Twelve spin-½ bosons on Haldane's sphere at 2l = 6 with softened Coulomb repulsion, total spin 0

N = 12 spin-½ bosons share the 7 orbitals of one Landau level on a sphere, a finite shell with l = 3. That is the value 2l = (1/2) N of the bosonic integer Hall ν = 2 state. With n_m the number of pairs of angular momentum 2l − m (spin triplets for even m, singlets otherwise), and Haldane's pseudopotentials V_m as coefficients,
H = 0.4026 n₀ + 0.3467 n₁ + 0.3122 n₂ + 0.2901 n₃ + 0.276 n₄ + 0.2675 n₅ + 0.2636 n₆.
These are the rounded values for 1/√(r² + 4) (in units of e²/εℓ) in the n = 0 Landau level, with r the chord in magnetic lengths ℓ and radius √3. There is no neutralizing background. Bound the lowest energy E with total spin S = 0.

Bounds are rounded outwards (lower ones down, upper ones up), and the certificate's constant down. Gaps come from the printed numbers, and the shares of the excess are rounded to sum to 100%.

The 7 numbers n_m ≥ 0 sum to 66, of which S(S + 1)/2 + 3N(N − 2)/8 = 45 are triplets. Spread evenly over the pair states they give 22.216, the mean energy of all 60,984 states with S = S_z = 0. The best S = 0 vector in 37,834 occupation states (5 s) gives E ≤ 21.420. Gaps to the upper bound are given as shares of the 0.796 gained below that mean.

Minimizing ⟨H⟩ over mean n_m, under conditions that every state obeys, bounds E from below. The rank-k density multipole has the square G_k = 12 + 2 Σ R_k(m) n_m ≥ 0, where the 6j symbol in R_k(m) = 7(−1)^m{3 3 6−m; 3 3 k} makes it a polynomial in x = (6 − m)(7 − m)/24 − 1: R₁ = x, R₂ = (24 x² + x − 8)/15. The spin density gives G′_k = 36 + 2 (Σ_triplet − 3 Σ_singlet) R_k n_m ≥ 0.
With G₁ alone, the minimum 21.046 has n₁ = 16, n₂ = 45 and n₃ = 5, where R₁ ≈ 0.250, −0.167, −0.500 and G₁ = 0.
With G₁ and G₂ alone, the minimum 21.377 has n₀ = 555/77, n₁ = 21, n₂ = 279/11 and n₆ = 87/7, where R₂ ≈ 0.417, −0.417, −0.500, 1.000 and G₁ = G₂ = 0.
With G₁, …, G₃ alone, the minimum 21.396 has n₀ = 670/77, n₁ = 21, n₂ ≈ 17.30, n₄ = 115/7 and n₆ = 18/7, where R₃ ≈ 0.167, −0.500, 0.167, 0.167, −1.000 and G₁ = G₂ = G₃ = 0.
Each row gives the bound, and the multipole that its minimum violates most (relative to its constant term), both from unrounded n_m.
conditions | E ≥ | gap | worst multipole | time
G_k, k ≤ 1 | 21.046 | 47% | G₂ = −48 | <1 ms
G_k, k ≤ 2 | 21.377 | 5.4% | G₃ = −23 | <1 ms
G_k, k ≤ 3 | 21.396 | 3.0% | G′₁ = −18 | <1 ms
all G_k, G′_k | 21.397 | 2.9% | all ≥ 0 | 2 ms
Onsager's choice, subtracting the potential's own multipole expansion, gives 21.392 (gap 3.5%).

A rounded certificate for the full linear program subtracts
0.04166 G₁ + 0.00762 G₂ + 0.00084 G₃ + 0.00003 G′₁ + 0.00032 (triplets − 45)
from H, leaving the constant −0.58812 and pair energies ≥ 0.33310. So E ≥ 66·0.33310 − 0.58812 ≥ 21.396. The best trial state's excess of 0.024 over that sits, by unrounded values, in G₂ (63%), G₃ (28%), n₃ (3%) and G′₁ (3%), with the other 3% in smaller terms. The unrounded certificate, which isn't printed, proves the stronger 21.397.

In all, 21.397 ≤ E ≤ 21.420, with the lower bound from the unrounded certificate.

The mean n_m at each optimum, and the structure factor from all the unrounded n_m (uncertified):
m | x | spread evenly | linear program | best trial
0 | 0.75 | 20.89 | 9.11 | 10.85
1 | 0.25 | 11.00 | 19.07 | 15.47
2 | −0.17 | 14.46 | 20.10 | 20.45
3 | −0.50 | 7.00 | 0 | 2.86
4 | −0.75 | 8.04 | 13.21 | 11.89
5 | −0.92 | 3.00 | 1.93 | 2.67
6 | −1.00 | 1.61 | 2.57 | 1.81
G_k/12 for k = 1, …, 6, linear program: 0, 0, 0, 1.27, 2.23, 2.23.
Best trial: 0.00, 0.16, 0.63, 1.39, 2.11, 1.85.

The same conditions, spin by spin:
S | E ≥ | E ≤
0 | 21.397 | 21.420
1 | 21.397 | 21.436
2 | 21.398 | 21.439
3 | 21.399 | 21.435
4 | 21.400 | 21.440
5 | 21.404 | 21.458
6 | 21.414 | 21.451
No spin is excluded for the ground state. A Zeeman term −B S_z forces S = 6 when B > 0.047.